XY network of six spins with a mode that stretches one bond and shortens another

With Pauli matrices X, Y, Z, and no cut-off on the quanta, whose energy is the unit,
H = h + a†a + gV(a + a†), g = 0.4,
h = 0.5(Z₁ + Z₂ + Z₃ + Z₄ + Z₅ + Z₆) − 0.5(X₁X₂ + Y₁Y₂ + X₂X₃ + Y₂Y₃ + X₂X₄ + Y₂Y₄ + X₂X₅ + Y₂Y₅ + X₂X₆ + Y₂Y₆ + X₃X₄ + Y₃Y₄ + X₅X₆ + Y₅Y₆),
V = −X₂X₅ − Y₂Y₅ + X₅X₆ + Y₅Y₆.
Enclose the lowest energy E.

Bounds, which may include a small safety margin, are rounded outwards (lower ones down, upper ones up). Gaps come from the printed numbers.

h has the lowest level −5.000. With |A|² = A†A, dropping |a + gV|² leaves h − 0.16V² ≥ −5.554, where
V² = 4 − 2(Z₂Z₅ + X₂X₆ + Y₂Y₆ + Z₅Z₆).
The bound ignores the commutators
C = [h, V] = i(X₁Z₂Y₅ − Y₁Z₂X₅ + Z₂X₃Y₅ − Z₂Y₃X₅ + Z₂X₄Y₅ − Z₂Y₄X₅ − X₂Y₅Z₆ + Y₂X₅Z₆ − Z₂X₅Y₆ + Z₂Y₅X₆) − 2i(X₂Z₅Y₆ − Y₂Z₅X₆),
D = [V, C] = 2(X₁X₂ + Y₁Y₂ + X₂X₃ + Y₂Y₃ + X₂X₄ + Y₂Y₄) + 4(X₂X₅ + Y₂Y₅ − Z₂Z₅ + X₂X₆ + Y₂Y₆ + X₅X₆ + Y₅Y₆ − Z₅Z₆) + 8Z₂Z₆ − 2(X₁Z₂Z₅X₆ + Y₁Z₂Z₅Y₆ + Z₂X₃Z₅X₆ + Z₂Y₃Z₅Y₆ + Z₂X₄Z₅X₆ + Z₂Y₄Z₅Y₆),
C†C = 18 + 2(X₁X₃ + Y₁Y₃ + X₁X₄ + Y₁Y₄ − Z₁Z₅ + X₁X₆ + Y₁Y₆ − Z₂Z₅ − X₂X₆ − Y₂Y₆ + X₃X₄ + Y₃Y₄ − Z₃Z₅ + X₃X₆ + Y₃Y₆ − Z₄Z₅ + X₄X₆ + Y₄Y₆ − Z₅Z₆) + 4(X₂X₅ + Y₂Y₅ + X₅X₆ + Y₅Y₆) − 8Z₂Z₆ + 4(X₁X₂X₅X₆ + X₁Y₂X₅Y₆ + Y₁X₂Y₅X₆ + Y₁Y₂Y₅Y₆ + X₂X₃X₅X₆ + X₂Y₃Y₅X₆ + Y₂X₃X₅Y₆ + Y₂Y₃Y₅Y₆ + X₂X₄X₅X₆ + X₂Y₄Y₅X₆ + Y₂X₄X₅Y₆ + Y₂Y₄Y₅Y₆) − 2(X₁X₂Z₅Z₆ + Y₁Y₂Z₅Z₆ + X₂X₃Z₅Z₆ + Y₂Y₃Z₅Z₆ + X₂X₄Z₅Z₆ + Y₂Y₄Z₅Z₆).

Eigenstates have ⟨[H, Va]⟩ = ⟨(C − V)a − gV²⟩ = 0. Adding cg times this and its adjoint turns the square into |a + g(1 − c)V − gcC|², and leaves h − g²[(1 + c²)V² − c(1 − c)D + c²C†C]. Its lowest level, a lower bound on E for any c, is at least −5.384 at c = 0.05, −5.284 at 0.1, −5.254 at 0.15, −5.292 at 0.2 and −5.400 at 0.25 (near the best of eleven values tried, 20 ms in all). For c = 0.15 the operator is
h − 0.1636V² + 0.0204D − 0.0036C†C.

The adiabatic bound works with the coordinate q = (a + a†)/2 instead. The zero-point energy of an oscillator of frequency κ gives a†a ≥ (1 − κ²)q² − (1 − κ)/2, and what is left can be minimized at each q. The lowest level of h + 0.8qV is concave in q, so it lies above its chords, and its slope is at most 2.32 in size. At q = −1.4, −1.2, …, 1.4 it is at least −6.418, −6.091, −5.795, −5.536, −5.323, −5.163, −5.057, −5.001, −4.989, −5.019, −5.09, −5.207, −5.378, −5.609, −5.902. With κ = 0.5 the worst piece is −4.684 + 1.065q + 0.75q² − 0.25, at q ≈ −0.710, so E ≥ −5.313. A finer and wider grid gives −5.306 at κ = 0.5, and a coherent state at q = −0.2 gives E ≤ −5.016.

Ritz gives −5.111 with 1 quantum, −5.140 with 2, −5.15067 with 4 and −5.1511571 with 8. From below, E ≥ x if every 64×64 pivot Fₙ = h + n − x − (n + 1)g²VFₙ₊₁⁻¹V is positive, where a completed square shows Fₙ ≥ n/2 for large n. With that and Ritz at 18 quanta, E is in [−5.1511574, −5.1511573] (0.1 s). Relative to the shift from h's level (≈ 0.151) the gaps are 267% (square), 68% (commutator) and 103% (adiabatic).

uncertified means | h | V² | D | C†C
lowest level at c = 0 | −4.89 | 4.17 | 25.67 | 52.84
at c = 0.15 | −4.91 | 3.87 | 23.82 | 53.23
Ritz state, with ⟨a†a⟩ ≈ 0.13 | −4.83 | 3.64 | 22.07 | 53.43

As g varies, with the lower bounds on the left:
g | square | commutator (c) | adiabatic (κ) | E | coherent state
0.1 | −5.029 | −5.013 (0.15) | −5.030 (0.96) | [−5.007, −5.006] | −5.000
0.2 | −5.118 | −5.051 (0.15) | −5.082 (0.88) | [−5.029, −5.028] | −5.001
0.3 | −5.284 | −5.125 (0.15) | −5.168 (0.75) | [−5.071, −5.070] | −5.005
0.4 | −5.554 | −5.254 (0.15) | −5.306 (0.5) | [−5.152, −5.151] | −5.016
0.6 | −6.553 | −5.978 (0.1) | −6.228 (0.1) | [−5.827, −5.826] | −5.754
0.8 | −8.342 | −7.833 (0.05) | −8.194 (0.05) | [−7.726, −7.725] | −7.706